Band minimum with Rashba spin–orbit coupling and a Zeeman term, in a rectangular lattice with plane group pg

A spin-½ particle in the infinite plane has H = p² + 0.8 p₁σy − 0.8 p₂σx + 0.4 σz + V, where p₁ and p₂ are the components of −i∇ along ∇x and across it (on the side of ∇y), and

V = −0.6 C₁ − 0.5 C₂ − 0.5 C₃
C₁ = cos x
C₂ = sin x sin y
C₃ = sin 2x cos y

The coordinates are the phases bᵢ·r of the cell's reciprocal basis, so ∇² = ∂x² + 2∂y², with energies in units of ħ²b₁²/2m. Reciprocal vectors G = (h, j) have integer entries, and |G|² = h² + 2j². Bound its least energy E₁ over all Bloch vectors. Γ is the point k = 0.

Bounds are rounded outwards (lower ones down, upper ones up), and squared distances are rounded up. Percentages come from the printed numbers.

Term by term V ≥ −(0.6×1 + 0.5×1 + 0.5×1) = −1.6, and subdividing the cell proves V ≥ v = −1.05. First bound E₀, the least energy of p² + V, whose eigenfunction is positive and so fully symmetric.

function | t = p² | mean square
f₁ = 1 | 0 | 1
f₂ = cos x | 1 | 1/2
f₃ = sin x sin y | 3 | 1/4
f₄ = sin x cos y | 3 | 1/4
f₅ = cos 2x | 4 | 1/2
f₆ = sin 2x sin y | 6 | 1/4
f₇ = sin 2x cos y | 6 | 1/4
f₈ = sin 3x cos y | 11 | 1/4

C₁f₁ = f₂
C₂f₁ = f₃
C₃f₁ = f₇
Vf₁ = −0.6 f₂ − 0.5 f₃ − 0.5 f₇
C₁f₂ = (1/2) f₁ + (1/2) f₅
C₂f₂ = (1/2) f₆
C₃f₂ = (1/2) f₄ + (1/2) f₈
Vf₂ = −0.3 f₁ − 0.25 f₄ − 0.3 f₅ − 0.25 f₆ − 0.25 f₈

Orthogonal to f₁ and f₂, p² + V ≥ t + v ≥ 3 − 1.05 = 1.95. So E = −0.199 is a lower bound if the Schur complement of p² + V − E on f₁ and f₂ is nonnegative. Each other function lowers that by at most the product of its couplings over t + v − E, which leaves [[a, b], [b, c]], with
a = 0.199 − 0.0625/2.149 − 0.0625/5.149 ≥ 0.1577
c = 0.5995 − 0.015625/2.149 − 0.045/3.149 − 0.015625/5.149 − 0.015625/10.149 ≥ 0.5733
b = −0.3
As a > 0 and ac ≥ b², E₀ ≥ −0.199. From above, f₁ + u f₂ has energy (−0.6 u + 0.5 u²)/(1 + 0.5 u²), and u = 0.52 gives E₀ ≤ −0.155. More functions give −0.1872 ≤ E₀ ≤ −0.1871.

Without V the least energy is min [p² − √(0.64 p² + 0.16)] = −0.4, so E₁ ≥ −1.450. Multiplying the minimizing spinor plane wave by that eigenfunction gives E₁ ≤ E₀ − 0.4 ≤ −0.587. Completing squares, H = (p₁ + 0.4σy)² + (p₂ − 0.4σx)² − 0.32 + 0.4σz + V. A gauge field, even a matrix one, can't bring the kinetic energy below that of the spinor's modulus, so this diamagnetic inequality gives E₁ ≥ E₀ − 0.32 − 0.4 ≥ −0.908. Or give a share s of p² to the spin terms and the rest to V, and add the two parts' least energies. These rows include the best of s = 0.1, 0.2, …, 0.9:

s | spin part ≥ | lattice part ≥ | E₁ ≥
0.3 | −0.609 | −0.245 | −0.854
0.5 | −0.445 | −0.304 | −0.749
0.7 | −0.404 | −0.396 | −0.800

V's symmetries, with the spin turned to match and time reversed for each reflection, leave 1/2 of the zone, a quadrilateral with corners X = (1/2, 0), X′ = (−1/2, 0), S = (1/2, 1/2) and S′ = (−1/2, 1/2). Keep 86 spinor waves, and use H ≥ p² − 0.8 |p| − 1.45 on the rest, with |p| ≥ |G| − max |k|, in a Schur complement at energy 0.8, to get a lower matrix. Cut the domain into cells, and let μ be the lower matrix's least eigenvalue at k, which is at most the lowest band there. For any point c, μ − |k − c|² is concave in k, so its least value at the corners bounds the whole cell. With rounded entries, eight triangles give E₁ ≥ −0.722:

corners | μ there | c | squared distance to c | least difference
(0, 0), X′, (−1/4, 1/8) | −0.642, −0.641, −0.632 | (−0.25, 0) | 0.063, 0.063, 0.032 | −0.705
(0, 0), (−1/4, 1/8), (0, 1/4) | −0.642, −0.632, −0.602 | (−0.08, 0.08) | 0.020, 0.033, 0.065 | −0.667
(0, 1/4), X′, (−1/2, 1/4) | −0.602, −0.641, −0.594 | (−0.28, 0.11) | 0.118, 0.073, 0.088 | −0.720
(0, 1/4), (−1/2, 1/4), S′ | −0.602, −0.594, −0.408 | (−0.24, 0.25) | 0.058, 0.068, 0.193 | −0.662
(0, 1/4), S, S′ | −0.602, −0.408, −0.408 | (0, 0.43) | 0.065, 0.260, 0.260 | −0.668
(1/4, 1/8), (0, 0), (0, 1/4) | −0.633, −0.642, −0.602 | (0.08, 0.08) | 0.033, 0.020, 0.065 | −0.667
X, (0, 0), (1/4, 1/8) | −0.641, −0.642, −0.633 | (0.25, 0) | 0.063, 0.063, 0.032 | −0.705
X, S, (0, 1/4) | −0.641, −0.408, −0.602 | (0.3, 0.13) | 0.074, 0.314, 0.119 | −0.722

Ritz's value at (9/64, 0), found by the bisection below, gives E₁ ≤ −0.641722. The slack is the distance to the best upper bound, as a share of E₀ − E₁ ≈ 0.455. Now bisect the worst cell repeatedly, each half keeping its parent's bound if that is better. Here the corner values and distances aren't rounded.

method | E₁ ≥ | slack | time
diamagnetic | −0.908 | 59% | –
sharing, s = 0.5 | −0.749 | 24% | –
two triangles | −0.927 | 63% | 12 ms
eight triangles | −0.718 | 17% | 74 ms
30 triangles | −0.660 | 4.0% | 0.3 s
120 triangles | −0.64269 | 0.21% | 1.2 s
500 triangles | −0.641729 | 0.0015% | 5.0 s

So −0.641729 ≤ E₁ ≤ −0.641722. At Γ the band is at least −0.64161, so the minimum isn't there. The spin terms gain between 1.13 and 1.14 times what they do without V. At other couplings:

spin–orbit terms times | E₀ − E₁ | without V | a near-best k
0.5 | [0.411, 0.412] | 0.400 | (0, 0)
1 | [0.454, 0.455] | 0.400 | (0.14, 0)
1.5 | [0.607, 0.608] | 0.471 | (−0.50, 0.24)